Temple's bound for H₅⁴⁺ as a piece of the simple cubic lattice

Nuclei 1–5, each of charge 1, are fixed at (0,0,0), (0,1,0), (1,0,0), (1,1,0) and (1,1,1), in units of 3. An electron in ℝ³, at distances r₁, …, r₅ from them, has H = −½Δ − 1/r₁ − … − 1/r₅ in atomic units. We enclose its ground energy E from a trial function's mean ⟨H⟩ and variance σ².

Bounds are rounded outwards (lower ones down, upper ones up), and gaps come from the printed numbers. Each basis's ⟨H⟩ and Eckart's numerator are rounded up, and ρ and Eckart's denominator down.

The point group Cs makes the sites within {2,3} equivalent. The distances, which the sums use unrounded, are
site | to 1 | to 2 | to 3 | to 4 | to 5 | others' charge/distance, summed | ⟨H⟩ in its 1s orbital
1 | 0 | 3 | 3 | 4.24 | 5.20 | 1.09 | −1.59
2 | 3 | 0 | 4.24 | 3 | 4.24 | 1.14 | −1.63
4 | 4.24 | 3 | 3 | 0 | 3 | 1.24 | −1.73
5 | 5.20 | 4.24 | 4.24 | 3 | 0 | 0.997 | −1.49

The ground state has no node, so the group leaves it unchanged, and all trial functions below are invariant too. If ρ is at most the next level of that symmetry, then ⟨(H−E)(H−ρ)⟩ ≥ 0, so E ≥ ⟨H⟩ − σ²/(ρ − ⟨H⟩) once ⟨H⟩ < ρ. Birman–Schwinger with N Sturmian shells on each of the 5 sites and a bounded tail certifies these floors under the first three such levels:
N | lowest | second | third | time
2 | −2.76 | −2.74 | −2.72 | 20 ms
4 | −1.96 | −1.80 | −1.69 | 20 ms
6 | −1.90 | −1.68 | −1.52 | 60 ms
8 | −1.89 | −1.66 | −1.49 | 0.3 s
11 | −1.881 | −1.643 | −1.470 | 2.3 s
So take ρ = −1.65.

As a first trial function u, add up
e^(−0.1r₁²) + 4e^(−0.8r₁²);
e^(−0.1rᵢ²) + 6e^(−0.8rᵢ²) for i = 2,3;
2e^(−0.1r₄²) + 10e^(−0.8r₄²);
3e^(−0.8r₅²).
With T = −½Δ and V = T − H, normalized u has ⟨T⟩ = 0.343, ⟨V⟩ = 2.099, ‖Tu‖² = 0.521, 2⟨Tu,Vu⟩ = 2.213 and ⟨V²⟩ = 5.156. So ⟨H⟩ is in [−1.757, −1.756] and σ² = ‖Hu‖² − ⟨H⟩² ≈ 0.521 − 2.213 + 5.156 − 3.084, from unrounded integrals, is at most 0.380, which gives E ≥ −1.757 − 0.380/0.106 ≥ −5.35.

Now give each site Gaussians with exponents 0.02×2.5ʲ, j = 0–31 for s, 1–10 for p, 1–6 for d and 2–4 for f, and keep their combinations of that symmetry; the interval integrals take 6.2 s. Temple uses the Ritz vector, and Lehmann's bound is Temple's maximized over the basis, which grows in j or in angular momentum, whichever gives the smaller σ². The split is the percentage of σ² within 0.12 of a site, from 0.12 to 1.2, and beyond 1.2 (uncertified).
basis | size | ⟨H⟩ | σ² ≤ | split | Temple | Lehmann | its gap/(−E)
s, j≤3 | 16 | −1.780 | 0.301 | 30/50/20 | −4.10 | −3.96 | 116%
s, j≤6 | 28 | −1.828 | 0.232 | 69/17/14 | −3.14 | −2.96 | 60%
s, j≤10 | 44 | −1.830 | 0.0848 | 45/16/39 | −2.31 | −2.27 | 23%
sp, j≤10 | 134 | −1.874 | 0.0390 | 86/3/11 | −2.05 | −2.04 | 8.8%
sp, j≤15 | 154 | −1.8746 | 0.00870 | 41/9/50 | −1.914 | −1.910 | 1.9%
spd, j≤15 | 238 | −1.8774 | 0.00373 | 93/1/6 | −1.894 | −1.894 | 0.88%
spd, j≤20 | 258 | −1.87742 | 0.000619 | 58/6/36 | −1.8802 | −1.8800 | 0.14%
spd, j≤25 | 278 | −1.87742 | 0.000300 | 13/12/75 | −1.8788 | −1.8787 | 0.068%
spdf, j≤25 | 335 | −1.877499 | 6.41×10⁻⁵ | 57/11/32 | −1.87779 | −1.87776 | 0.014%
spdf, j≤31 | 359 | −1.877499 | 3.07×10⁻⁵ | 9/24/67 | −1.87764 | −1.87762 | 0.0064%
In the last row Temple's bound is 3.07×10⁻⁵/0.227 ≈ 0.00014 under ⟨H⟩, and beats the Sturmian floor −1.881.

Raising the top exponent from 18626 to 1.8×10⁶ divides σ² by 6.0 and lifts Temple's bound by 0.014, while the unrounded ⟨H⟩ moves by 7×10⁻⁹. A missing cusp costs variance in proportion to (charge × ψ)² at the site. The best ψ has |ψ| = 0.17 at {1}, |ψ| = 0.22 at {2,3}, |ψ| = 0.36 at {4} and |ψ| = 0.10 at {5}, which, counting every site, predicts shares of 11%, 36%, 49% and 4%; within 0.12 of the sites, the row spd, j≤15 has 11%, 38%, 47% and 4% (rounded to total 100%).

Leaving out some of the 359 functions moves the two unrounded bounds as follows:
left out | ⟨H⟩ rises by | Lehmann falls by
j>10 | 6.6×10⁻⁶ | 0.13
exponents up to 0.05 | 4.6×10⁻⁷ | 6.9×10⁻⁶
p | 0.0027 | 0.034
d | 0.0019 | 0.012
f | 7.5×10⁻⁵ | 0.00085
those on {1} | 0.0055 | 0.0036
those on {2,3} | 0.020 | 0.046
those on {4} | 0.022 | 0.019
those on {5} | 0.0021 | 0.0036

The second level's floor from N = 2, −2.74, is under E itself and can't serve as ρ. With ρ = −1.8 from N = 4, Temple's last gap would be 0.00040 in place of 0.00014. Lehmann's method with two levels under ρ = −1.47 gives E ≥ −1.87757. Its floor for the second level of this symmetry, with the second Ritz value, puts that level in [−1.63639, −1.63624], which is [0.24110, 0.24133] above E. By Eckart's inequality, at most (⟨H⟩ − E)/(ρ − E) ≤ 7.1×10⁻⁵/0.227 ≤ 0.00032 of the last Ritz vector's squared norm lies outside the true state. Altogether −1.87757 ≤ E ≤ −1.877499.